A ring of 14 squares around 1/6 of a flux quantum

A B C D ·
E ○ ○ F ·
G ○ H I J
K L M N ·

A flux f = 1/6 threads the hole ○, and the lettered unit squares are field-free, with Neumann walls. Bound the lowest eigenvalue λ₁ of the continuum magnetic Laplacian.

Bounds, including those on the difference between two levels, are rounded outwards (lower ones down, upper ones up). Gaps and that difference come from the printed bounds.

For an upper bound, let ψ have constant modulus, and let its phase change only across the strips from the hole to the outside: B, C, E, F, G and L of length 1; HM of length 2; HIJ of length 3. They cross at right angles in H, and add like resistors, to Σ1/length = 41/6, so λ₁ ≤ (π/3)²/(14×41/6) ≤ 0.0115.

From below, split ψ into its means on the squares and a remainder, which costs at least π². That gives 1/λ₁ ≤ 1/a + 1/π², where a is the lowest level of the squares' graph Laplacian, with the phase π/3 on KL. Less 0.00708, that matrix has these Gaussian pivots:

square | neighbours | diagonal | pivot
A | B E | 1.99292 | 1.993
B | A C | 1.99292 | 1.491
C | B D | 1.99292 | 1.322
D | C F | 1.99292 | 1.237
E | A G | 1.99292 | 1.184
F | D I | 1.99292 | 1.149
G | E K | 1.99292 | 1.122
H | I M | 1.99292 | 1.993
I | F H J N | 3.99292 | 2.600
J | I | 0.99292 | 0.608
K | G L | 1.99292 | 1.090
L | K M | 1.99292 | 1.076
M | H L N | 2.99292 | 1.364
N | I M | 1.99292 | 6.8×10⁻⁵

All 14 are positive, so a > 0.00708 and λ₁ ≥ 0.00707. On Crouzeix–Raviart triangles of diameter h:

h | edges | Liu's bound | linear Ritz | gap/Ritz | time
1 | 97 | 0.00780 | 0.00960 | 19% | 10 ms
1/2 | 362 | 0.00822 | 0.00894 | 8.1% | 20 ms
1/4 | 1396 | 0.00841 | 0.00871 | 3.4% | 40 ms
1/8 | 5480 | 0.00849 | 0.00861 | 1.4% | 0.2 s

Given Liu's bound on a higher level, Lehmann–Goerisch with quartic elements encloses two.

f | graph bound | given | λ₁ | λ₂ | strips' bound
1/12 | 0.00176 | λ₃ ≥ 0.393 | 0.002146 to 0.002147 | 0.2434 to 0.2436 | π²/3444 ≤ 0.00287
1/6 | 0.00707 | λ₃ ≥ 0.434 | 0.008551 to 0.008553 | 0.2111 to 0.2112 | π²/861 ≤ 0.0115
1/4 | 0.0157 | λ₃ ≥ 0.482 | 0.01908 to 0.01909 | 0.1760 to 0.1761 | 3π²/1148 ≤ 0.0258
1/3 | 0.0276 | λ₃ ≥ 0.532 | 0.03337 to 0.03338 | 0.1430 to 0.1431 | 4π²/861 ≤ 0.0459
5/12 | 0.0415 | λ₃ ≥ 0.575 | 0.05005 to 0.05006 | 0.1147 to 0.1148 | 25π²/3444 ≤ 0.0717
1/2 | 0.0507 | λ₃ ≥ 0.595 | 0.06085 to 0.06086 | 0.1000 to 0.1001 | 3π²/287 ≤ 0.104

At f = 1/2 they avoid crossing by 0.0391 to 0.0393, and the lower quartic state has these probabilities, in percent and uncertified:

 0.1  1.1  3.8  6.8    ·
 0.5    ○    ○  9.7    ·
 2.6    ○ 12.0 12.3 13.3
 5.3  8.3 11.4 12.8    ·